Two strictly correlated electrons in an exponential cloud with an exponential core

In continuous three-dimensional space, two electrons have a density ρ that is the sum of a part ∝ exp(−2r), holding 0.5, and a part ∝ exp(−r), holding 1.5. Pairs at distance d repel with w = 1/d. V is the least mean repulsion of any plan, a joint distribution of the two positions with density ρ.

Bounds on the repulsion are rounded outwards (lower ones down, upper ones up). Percentages come from the printed numbers, and the most that a wavefunction can save is rounded up.

The distance is at most r₁ + r₂, with equality on opposite sides of the centre. Its mean is therefore at most ∫rρ = 0.5·1.5 + 1.5·3 = 5.25, and as w is falling and convex, V ≥ w(∫rρ) ≥ 0.190. Placing the second electron at −r₁ gives V ≤ ∫ρ/(4r) ≤ 0.313. Convexity also makes it best to match small radii with large ones, since swapping partners brings two distances closer together whenever one pair has both larger radii. With N(r) the mean number within r, the optimal plan has N(r₁) = t and N(r₂) = 2 − t, for t uniform in (0, 1). The two radii meet at r = 2.25.

To bound its energy, cut t into K equal slices. Since w is convex, a pair's mean repulsion in a slice is at least w at its mean distance (Jensen), and at most the chord of w there, drawn across all distances that the positions' ranges allow (w at the least, if they are unbounded). For K = 5, with the chords from unrounded radii:
t | inner radius | outer radius | mean distance | repulsion ≥ | ≤
0 to 0.2 | 0 to 0.842 | 4.91 to ∞ | 0.584 + 6.29 | 0.1454 | 0.2036
0.2 to 0.4 | 0.842 to 1.21 | 3.85 to 4.91 | 1.030 + 4.328 | 0.1866 | 0.1900
0.4 to 0.6 | 1.21 to 1.54 | 3.18 to 3.85 | 1.375 + 3.496 | 0.2052 | 0.2075
0.6 to 0.8 | 1.54 to 1.88 | 2.67 to 3.18 | 1.710 + 2.917 | 0.2161 | 0.2180
0.8 to 1 | 1.88 to 2.25 | 2.25 to 2.67 | 2.06 + 2.46 | 0.2212 | 0.2230

Averaging over the slices, with the last upper bound standing for V in gap/V:
K | V ≥ | V ≤ | gap/V | time
1 | 0.190 | 0.445 | 130% | <0.01 s
2 | 0.193 | 0.258 | 33% | <0.01 s
5 | 0.19490 | 0.20842 | 6.9% | 0.01 s
20 | 0.19556 | 0.19716 | 0.82% | 0.03 s
100 | 0.195662 | 0.195830 | 0.086% | 0.1 s
500 | 0.1956738 | 0.1956945 | 0.011% | 0.7 s

The dual certificate is the Kantorovich potential u, with u′(r) = w′(r + f), where f is the partner's radius, and u(∞) = 0. Then u(r₁) + u(r₂) − w(d) is greatest on the plan, where it equals 0.373, so V = ∫ρu − 0.373. Uncertified values:
r | N(r) | f | w(r + f) | u(r) | u(f)
0.25 | 0.010 | 8.86 | 0.110 | 0.371 | 0.112
0.46 | 0.050 | 6.83 | 0.137 | 0.368 | 0.142
0.74 | 0.152 | 5.31 | 0.165 | 0.361 | 0.177
1 | 0.282 | 4.40 | 0.185 | 0.353 | 0.205
1.3 | 0.455 | 3.64 | 0.202 | 0.342 | 0.233
1.5 | 0.575 | 3.252 | 0.210 | 0.333 | 0.250
1.8 | 0.753 | 2.78 | 0.218 | 0.319 | 0.272
2.1 | 0.920 | 2.41 | 0.222 | 0.305 | 0.290
2.4 | 1.074 | 2.11 | 0.222 | 0.290 | 0.304
2.9 | 1.295 | 1.718 | 0.217 | 0.266 | 0.323
3.9 | 1.612 | 1.186 | 0.197 | 0.223 | 0.346
5.3 | 1.847 | 0.743 | 0.165 | 0.177 | 0.361

Two independent electrons with this density would repel by half the Hartree energy, 0.3676. Keeping one inside r = 2.25 and one outside, at random angles, gives the outer one's ⟨1/r⟩ = 0.2871, which gains 47% of the possible saving. No wavefunction with this density can save more than 46.8% of the 0.3676.